Frustrating spins 1 on a sawtooth ring of 4 triangles

All 8 sites have spin s = 1. H = Σ J Sᵢ·Sⱼ over 12 bonds:
J = 4 on 1–2, 1–8, 2–3, 4–5, 5–6, 7–8
J = 1 on 3–5, 5–7
J = x on 1–3, 1–7, 3–4, 6–7
As x rises from 0, bound the first point x* at which the ground state's total spin changes.

Bounds are rounded outwards (lower ones down, upper ones up), and the intercepts and slopes of the states' lines are rounded up. Percentages come from the printed bounds.

Write H = A + xB. For x ≤ 0, Lieb–Mattis applies to the sublattices {1,3,4,6,7} and {2,5,8}, of spins 5×1 = 5 and 3×1 = 3, so S = 2. Let E be the lowest energy with S = 2, and F that of the other 8 sectors. Certified diagonalization (<0.1 s) gives, at x = 0:
S | multiplets | energy ≥ | slope ⟨B⟩ ≤
0 | 91 | −34.134 | 0.007
1 | 232 | −34.987 | 1.230
2 | 280 | −36.351 | 3.205
3 | 238 | −30.860 | 3.289
4 | 154 | −23.117 | 3.407
5 | 76 | −13.469 | 3.496
The 3 sectors left out have energy ≥ −2.203.

Split B into solvable pieces, with S(…) summing spins:
  S₃·S(1,4) ≥ −1×(2 + 1) = −3; likewise S₇·S(1,6)
So B ≥ −2×3 = −6. By Weyl, F ≥ −34.987 − 6x while E's state at x = 0 gives E ≤ −36.35 + 3.205x, so x* ≥ 1.363/9.205 ≥ 0.148.

E and F are concave, so they lie above their chords and below their states' lines ⟨A⟩ + x⟨B⟩. The spin holds while one of E's lines is under F's chords, and has changed once one of F's lines is under E's chords. A coarse scan first finds the spin changed at x = 1, so start there.
x = 1: E ≥ −33.341 with line −36.103 + 2.764x, and F ≥ −34.425 (S = 0) with line −33.825 − 0.599x.
  −36.35 + 3.205x minus F's chord is −1.363 at 0 and 1.28 at 1, so x* ≥ 1×1.363/2.643 ≥ 0.51.
  −33.825 − 0.599x minus E's chord is 2.526 at 0 and −1.083 at 1, so x* ≤ 1×2.526/3.609 ≤ 0.70.
x = 0.6: E ≥ −34.492 with line −36.278 + 2.98x, and F ≥ −34.334 (S = 1) with line −34.894 + 0.936x.
  [0, 0.6] is safe: at worst, at 0.6, −34.490 < −34.334.
  −36.278 + 2.98x minus F's chord is −0.156 at 0.6 and 1.127 at 1, so x* ≥ 0.6 + 0.4×0.156/1.283 ≥ 0.648.
  −34.894 + 0.936x minus E's chord is 0.1596 at 0.6 and −0.617 at 1, so x* ≤ 0.6 + 0.4×0.1596/0.7766 ≤ 0.683.
x = 0.7: E ≥ −34.196 with line −36.247 + 2.932x, and F ≥ −34.274 (S = 0) with line −33.986 − 0.41x.
  −36.247 + 2.932x minus F's chord is −0.1538 at 0.6 and 0.0794 at 0.7, so x* ≥ 0.6 + 0.1×0.1538/0.2332 ≥ 0.665.
  −33.986 − 0.41x minus E's chord is 0.26 at 0.6 and −0.077 at 0.7, so x* ≤ 0.6 + 0.1×0.26/0.337 ≤ 0.678.
x = 0.67: E ≥ −34.2836 with line −36.2577 + 2.9465x, and F ≥ −34.2695 (S = 1) with line −34.8698 + 0.8962x.
  [0.6, 0.67] is safe: at worst, at 0.67, −34.283 < −34.270.
  −36.2577 + 2.9465x minus F's chord is −0.014045 at 0.67 and 0.07885 at 0.7, so x* ≥ 0.67 + 0.03×0.014045/0.092895 ≥ 0.6745.
  −33.986 − 0.41x minus E's chord is 0.0229 at 0.67 and −0.077 at 0.7, so x* ≤ 0.67 + 0.03×0.0229/0.0999 ≤ 0.6769.
x = 0.678: E ≥ −34.2601 with line −36.255 + 2.9426x, and F ≥ −34.2647 (S = 0) with line −33.9953 − 0.3971x.
  −36.2577 + 2.9465x minus F's chord is −0.014045 at 0.67 and 0.004727 at 0.678, so x* ≥ 0.67 + 0.008×0.014045/0.018772 ≥ 0.6759.
  −33.9953 − 0.3971x minus E's chord is 0.022243 at 0.67 and −0.0044338 at 0.678, so x* ≤ 0.67 + 0.008×0.022243/0.0266768 ≤ 0.6767.

So 0.6759 ≤ x* ≤ 0.6767. The width is 0.12% of the lower end, and Weyl's bound reached 22% of that end. To first order in x, S = 1 would cross at (−34.987 + 36.351)/(3.205 − 1.23) ≈ 0.691. Classical spins start to cant near 0.800. Further diagonalization finds a ground state with S = 0 at x = 0.679, 1, 1.5, 2 and 3; S = 1 at x = 5; S = 0 at x = 10.